The one-dimensional exponential model of He₂²⁺

Two electrons on a continuous line repel by w(r) = exp(−r/3), in atomic units. Fixed nuclei of charges 2 and 2 at x = −1.5 and 1.5 attract each with v(x) = −2 exp(−|x + 1.5|/3) − 2 exp(−|x − 1.5|/3). E is the lowest singlet, and E′ the lowest triplet. Nuclear repulsion is not included.

Bounds, including those on v and orbital energies, are rounded outwards (lower ones down, upper ones up). Gaps come from the printed numbers.

Cutting the line at ±8 with Neumann conditions can only lower E, and v ≥ −0.314 outside. With one or two electrons out there, their repulsion dropped and the rest bounded as below, the energy is at least −2.385 − 0.314 = −2.699 or −2 × 0.314 = −0.628. So a lower bound for |x| < 8 holds on the whole line, up to −2.699.

At the nuclei, v(1.5) = −2 exp(−1) − 2 = −2.736. Inside the cuts, orbitals 1 to 3 have energies of at least −2.385, −2.048, −1.497. Dropping w gives E ≥ −2 × 2.385 = −4.770.

A preliminary trial state gives E ≤ −4.15. Bazley's inequality w ≥ P[P(w + c)⁻¹P]⁻¹P − c holds for any projection P and shift c > 0. If P keeps the orbital products with energy under the cutoff −4.15 + c, all others stay at or above −4.15, and a finite matrix gives the bound. For the orbitals (1,1) alone, ⟨w⟩ ≈ 0.667 would become 1/0.8840 − 0.5 ≈ 0.631 at c = 0.5. The cutoff −3.65 keeps (1,1), (1,2), (1,3) and (2,2), where 1/(w + 0.5) ≈ [[0.884, 0, −0.098, −0.121], [0, 0.832, 0, 0], [−0.098, 0, 0.991, 0.142], [−0.121, 0, 0.142, 0.991]]. From unrounded entries and orbital energies, H becomes [[−4.110, 0, 0.096, 0.128], [0, −3.731, 0, 0], [0.096, 0, −3.343, −0.137], [0.128, 0, −0.137, −3.550]], which gives −4.157. The best trial state's main configurations in the first eight orbitals have these uncertified weights.
orbitals | energy | in that matrix's lowest state | in the best trial state
(1,1) | −2 × 2.385 = −4.770 | 0.9203 | 0.9176
(2,2) | −2 × 2.048 = −4.096 | 0.0561 | 0.0578
(1,3) | −2.385 − 1.497 = −3.882 | 0.0236 | 0.0243
all others | – | under 0.0005 | 0.0003

Rayleigh–Ritz with walls at ±8 gives upper bounds, and gaps are relative to w's effect, 0.614.
c | cutoff | Neumann states | lower | upper | gap | time
0.5 | −3.65 | 4 | −4.1569 | −4.1555 | 0.23% | 30 ms
1.5 | −2.65 | 12 | −4.15631 | −4.15587 | 0.072% | 20 ms
3 | −1.15 | 38 | −4.15617 | −4.15601 | 0.026% | 30 ms
10 | 5.85 | 192 | −4.156108 | −4.156094 | 0.0023% | 60 ms
So −4.156108 ≤ E ≤ −4.156094. Removing one electron leaves He₂³⁺ in [−2.38465, −2.38464], costing 1.771444 to 1.771468.

The same method encloses the other state.
state | bound without w (inside the cuts) | main orbitals and weight | lower | upper | minus E
lowest triplet | −4.433 | (1,2), 98% | −4.0011549 | −4.0011529 | [0.1549391, 0.1549551]

Moving the two nuclei gives:
distance | nuclear repulsion | that plus E | E′ − E
2 | 4w(2) = 2.0537 | [−2.61189, −2.61187] | [0.37317, 0.37320]
2.5 | 4w(2.5) = 1.7384 | [−2.66298, −2.66297] | [0.25197, 0.25200]
3 | 4w(3) = 1.4715178 | [−2.684591, −2.684576] | [0.1549391, 0.1549551]
3.5 | 4w(3.5) = 1.2456 | [−2.69502, −2.69501] | [0.08437, 0.08440]
4.5 | 4w(4.5) = 0.8925 | [−2.72301, −2.72300] | [0.01617, 0.01619]
The total falls at each step outwards.